Exactly solvable pieces for the spin-3/2 Heisenberg model on the anisotropic J₁–J₂ square lattice, J = (1/3, 3/4, 1)

Spins 3/2 sit on the infinite anisotropic J₁–J₂ square lattice (chains coupled by rungs and diagonals). Its 2D cell has one site (A), and A(1,0) is A shifted by (1,0) cells. Each cell's four bonds form three symmetry classes:
class 1, J₁ = 1/3: A–A(1,0) (making chains)
class 2, J₂ = 3/4: A–A(0,1) (making chains)
class 3, J₃ = 1: A–A(1,1), A–A(1,−1) (second neighbours, making separate nets)
H = Σ J Sᵢ·Sⱼ counts each bond once, with ħ = 1. Bound the ground-state energy per site, e.

Decimal bounds are rounded outwards (lower ones down, upper ones up). Gaps and percentages come from the printed numbers.

Let cₖ be the mean of ⟨S·S⟩ over class k. The classes have 1, 1 and 2 bonds per site, so e = (1/3)c₁ + (3/4)c₂ + 2c₃. An operator inequality on a small piece, averaged over its symmetry copies, constrains c₁, c₂ and c₃ in any state. Minimizing e under such constraints gives a lower bound. A piece's sites are numbered as listed, and a sum of spins shares its letter with its quantum number.

Single bonds allow −15/4 ≤ c₁, c₂, c₃ ≤ 9/4, so e ≥ −185/16, with the optimum c = (−15/4, −15/4, −15/4).

Stars.
(a) On the six-arm star {A, A(1,0), A(−1,0), A(1,1), A(1,−1), A(−1,1), A(−1,−1)}, K = S₂+…+S₇ and T = S₁+K give S₁·K = (1/2)T(T+1) − (1/2)K(K+1) − 15/8, with minimum −15 at (K, T) = (9, 15/2) (next −27/2 at (8, 13/2), then −12 at (7, 11/2)). Its bonds 1–2, 1–3 (class 1) and 1–4, 1–5, 1–6, 1–7 (class 3) give 2c₁ + 4c₃ ≥ −15, which the last optimum's −45/2 violates.
(b) The six-arm star {A, A(0,1), A(0,−1), A(1,1), A(1,−1), A(−1,1), A(−1,−1)} has the levels of (a). Its bonds 1–2, 1–3 (class 2) and 1–4, 1–5, 1–6, 1–7 (class 3) give 2c₂ + 4c₃ ≥ −15, which the last optimum's −45/2 violates.
(c) On the eight-arm star {A, A(1,0), A(−1,0), A(0,1), A(0,−1), A(1,1), A(1,−1), A(−1,1), A(−1,−1)}, K = S₂+…+S₉ and T = S₁+K give S₁·K = (1/2)T(T+1) − (1/2)K(K+1) − 15/8, with minimum −39/2 at (K, T) = (12, 21/2) (next −18 at (11, 19/2), then −33/2 at (10, 17/2)). Its bonds 1–2, 1–3 (class 1), 1–4, 1–5 (class 2) and 1–6, 1–7, 1–8, 1–9 (class 3) give 2c₁ + 2c₂ + 4c₃ ≥ −39/2, which the last optimum's −30 violates.
By (a), (b) and (c), e = (1/8)(2c₁ + 4c₃) + (1/3)(2c₂ + 4c₃) + (1/24)(2c₁ + 2c₂ + 4c₃) ≥ −15/8 − 5 − 13/16 = −123/16, now at c = (−9/4, −9/4, −21/8).

Simplices.
(d) On the tetrahedron {A, A(−1,0), A(0,1), A(−1,1)}, T = S₁+S₂+S₃+S₄ gives S₁·S₂ + S₁·S₃ + S₁·S₄ + S₂·S₃ + S₂·S₄ + S₃·S₄ = (1/2)T(T+1) − 15/2, with minimum −15/2 at T = 0 (next −13/2 at 1, then −9/2 at 2). Its bonds 1–2, 3–4 (class 1), 1–3, 2–4 (class 2) and 1–4, 2–3 (class 3) give 2c₁ + 2c₂ + 2c₃ ≥ −15/2, which the last optimum's −57/4 violates.
The new optimum also rests on a piece of an earlier kind.
(e) On the four-arm star {A, A(1,1), A(1,−1), A(−1,1), A(−1,−1)}, K = S₂+S₃+S₄+S₅ and T = S₁+K give S₁·K = (1/2)T(T+1) − (1/2)K(K+1) − 15/8, with minimum −21/2 at (K, T) = (6, 9/2) (next −9 at (5, 7/2), then −15/2 at (4, 5/2)). Its four bonds of class 3 give 4c₃ ≥ −21/2, which the last optimum's −21/2 just meets.
By (e), (b) and (d), e = (5/24)(4c₃) + (5/24)(2c₂ + 4c₃) + (1/6)(2c₁ + 2c₂ + 2c₃) ≥ −35/16 − 25/8 − 5/4 = −105/16, now at c = (9/8, −9/4, −21/8).

Complete multipartite pieces gain nothing, as c = (9/8, −9/4, −21/8) still satisfies all 7 inequalities kept for these pieces, which aren't listed here.

Pieces with weighted inner bonds.
(f) On the 7-site piece {A, A(1,1), A(1,−1), A(0,1), A(−1,1), A(0,−1), A(−1,−1)}, K = S₄+S₅, L = S₆+S₇, M = S₂+S₃+K+L and T = S₁+M give 2S₁·M + S₆·S₇ + S₄·S₅ = T(T+1) − M(M+1) + (1/2)L(L+1) + (1/2)K(K+1) − 45/4, with minimum −51/2 at (K, L, M, T) = (2, 2, 7, 11/2), (2, 3, 8, 13/2) and (3, 3, 9, 15/2) (next −49/2 at (1, 2, 6, 9/2) and (1, 3, 7, 11/2)), up to swapping like groups of sites. Its bonds 4–5, 6–7 (class 1), 1–4, 1–6 (class 2) and 1–2, 1–3, 1–5, 1–7 (class 3), counted with their weights, give 2c₁ + 4c₂ + 8c₃ ≥ −51/2, which the last optimum's −111/4 violates.
By (e), (b) and (f), e = (1/8)(4c₃) + (1/24)(2c₂ + 4c₃) + (1/6)(2c₁ + 4c₂ + 8c₃) ≥ −21/16 − 5/8 − 17/4 = −99/16, now at c = (9/4, −9/4, −21/8).

Trial states give upper bounds.
Put A up, reversing with each step along the second axis. Then 0 of 1, 1 of 1 and 2 of 2 bonds are antiparallel, so c = (9/4, −9/4, −9/4) and e ≤ −87/16 = −5.4375.
On each antiparallel bond, with i up and j down, now apply exp(−2iθ SˣᵢSʸⱼ), and write s = sin θ, u = cos θ. These gates commute, and a partner of spin S shortens a site's mean spin by u^(2S). Summing 2S over a site's partners gives m = 18. With g = uᵐ⁻¹, a gated bond's ⟨S·S⟩ is multiplied by gᵢgⱼ + s(gᵢ + gⱼ), and any other's by u^(2S) for each partner that its ends don't share:
  c₁ = (9/4)u¹²
  c₂ = −(9/4)u³⁴ − (9/2)su¹⁷
  c₃ = −(9/4)u³⁴ − (9/2)su¹⁷
At s = 0.06, c ≈ (2.20184, −2.37804, −2.37804) and e ≤ −5.8056.

Each row keeps the pieces above it, except in the last column. Gaps run from the exact fractions above to the −5.8056 of the gated state, relative to its magnitude.
pieces added | inequalities kept for these pieces (the strongest for each left side) | e ≥ | gap | e ≥ from these and single bonds
single bonds | 6 | −11.5625 | 99% | −11.5625
stars | 18 | −7.6875 | 32% | −7.6875
simplices | 1 | −6.5625 | 13% | −8.4375
complete multipartite pieces | 7 | −6.5625 | 13% | −7.1875
pieces with weighted inner bonds | 341 | −6.1875 | 6.6% | −6.2679
The last column also rests on:
  4c₃ ≥ −12, from equal weights on the square {A, A(2,0), A(1,1), A(1,−1)} (opposite corners first)
  2c₂ + 4c₃ ≥ −33/2, from equal weights on the complete bipartite graph of 2 + 3 sites {A, A(0,2), A(0,1), A(1,1), A(−1,1)}
  2c₁ + 2c₂ + 4c₃ ≥ −27/2, from equal weights on the square pyramid {A, A(1,0), A(−1,0), A(0,1), A(0,−1)}
  −10c₁ − 5c₂ + 6c₃ ≥ −117/4, from weights 3 (2–3, 2–4) and −5 (1–2, 1–3, 1–4) on the braced square {A, A(0,1), A(1,0), A(−1,0)}
  −4c₁ − 4c₂ + 12c₃ ≥ −36, from weights 3 (2–4, 2–5, 3–4, 3–5) and −2 (1–2, 1–3, 1–4, 1–5) on the square pyramid {A, A(1,0), A(−1,0), A(0,1), A(0,−1)}
  4c₁ + 6c₂ + 12c₃ ≥ −36, from weights 3 (1–2, 1–3, 1–4, 1–5, 1–6, 1–7) and 1 (2–3, 2–4, 5–6, 5–7) on the 7-site piece {A, A(0,1), A(1,1), A(−1,1), A(0,−1), A(1,−1), A(−1,−1)}
  for simplices, e = (5/12)(−c₁) + (5/4)c₃ + (3/8)(2c₁ + 2c₂ + 2c₃) ≥ −15/16 − 75/16 − 45/16 = −135/16
  for complete multipartite pieces, e = (1/8)(4c₃) + (5/24)(2c₂ + 4c₃) + (1/6)(2c₁ + 2c₂ + 4c₃) ≥ −3/2 − 55/16 − 9/4 = −115/16
  for pieces with weighted inner bonds, e = (1/42)(−10c₁ − 5c₂ + 6c₃) + (1/168)(−4c₁ − 4c₂ + 12c₃) + (25/168)(4c₁ + 6c₂ + 12c₃) ≥ −39/56 − 3/14 − 75/14 = −351/56
Of the inequalities kept in all rows together, 355 aren't printed above, as no bound in the table needs them.

So −6.1875 ≤ e ≤ −5.8056. The gated state leaves slack 0.9878 in (e), 0.7318 in (b) and 1.3672 in (f). Multiplied by 1/8, 1/24 and 1/6, that is 32%, 8% and 60% of the gap of 0.3819. With e ≤ −5.8056, single bonds and the lettered inequalities force c₁ ≥ −0.692; c₂ ≤ −0.433; −2.625 ≤ c₃ ≤ −1.864.

Varying J₁ alone also uses:
  4c₁ + 3c₂ + 4c₃ ≥ −57/4, from weights 1 (1–2, 1–3, 1–4, 1–5, 1–6, 2–3, 2–4, 2–5, 2–6, 3–4, 5–6) on the 6-site piece {A, A(0,1), A(1,0), A(1,1), A(−1,0), A(−1,1)}
  16c₁ + 15c₂ + 16c₃ ≥ −225/4, from weights 5 (1–2, 3–4, 5–6) and 4 (1–3, 1–4, 1–5, 1–6, 2–3, 2–4, 2–5, 2–6) on the 6-site piece {A, A(0,1), A(1,0), A(1,1), A(−1,0), A(−1,1)}
  6c₁ + 4c₂ + 12c₃ ≥ −36, from weights 3 (1–2, 1–3, 1–4, 1–5, 1–6, 1–7) and 1 (2–3, 2–4, 5–6, 5–7) on the 7-site piece {A, A(1,0), A(1,1), A(1,−1), A(−1,0), A(−1,1), A(−1,−1)}
  4c₁ + 6c₂ + 12c₃ ≥ −36, as above
  14c₁ + 12c₂ + 28c₃ ≥ −84, from weights 7 (1–2, 1–3, 1–4, 1–5, 1–6, 1–7) and 3 (2–3, 2–4, 5–6, 5–7) on the 7-site piece {A, A(1,0), A(1,1), A(1,−1), A(−1,0), A(−1,1), A(−1,−1)}
  12c₁ + 14c₂ + 28c₃ ≥ −84, from weights 7 (1–2, 1–3, 1–4, 1–5, 1–6, 1–7) and 3 (2–3, 2–4, 5–6, 5–7) on the 7-site piece {A, A(0,1), A(1,1), A(−1,1), A(0,−1), A(1,−1), A(−1,−1)}
The bound is then a broken line:
J₁ | optimal c | e ≥
0 to 1/2 | (9/4, −9/4, −21/8) | −111/16 + (9/4)J₁
1/2 to 9/14 | (0, −3/4, −21/8) | −93/16
9/14 to 7/8 | (−21/52, −21/52, −21/8) | −1155/208 − (21/52)J₁
7/8 to 1 | (−3/4, 0, −21/8) | −21/4 − (3/4)J₁
1 to 31/29 | (−33/32, 0, −159/64) | −159/32 − (33/32)J₁
31/29 to 11/10 | (−4/3, 1/4, −29/12) | −223/48 − (4/3)J₁
11/10 to 2 | (−3, 9/4, −9/4) | −45/16 − 3J₁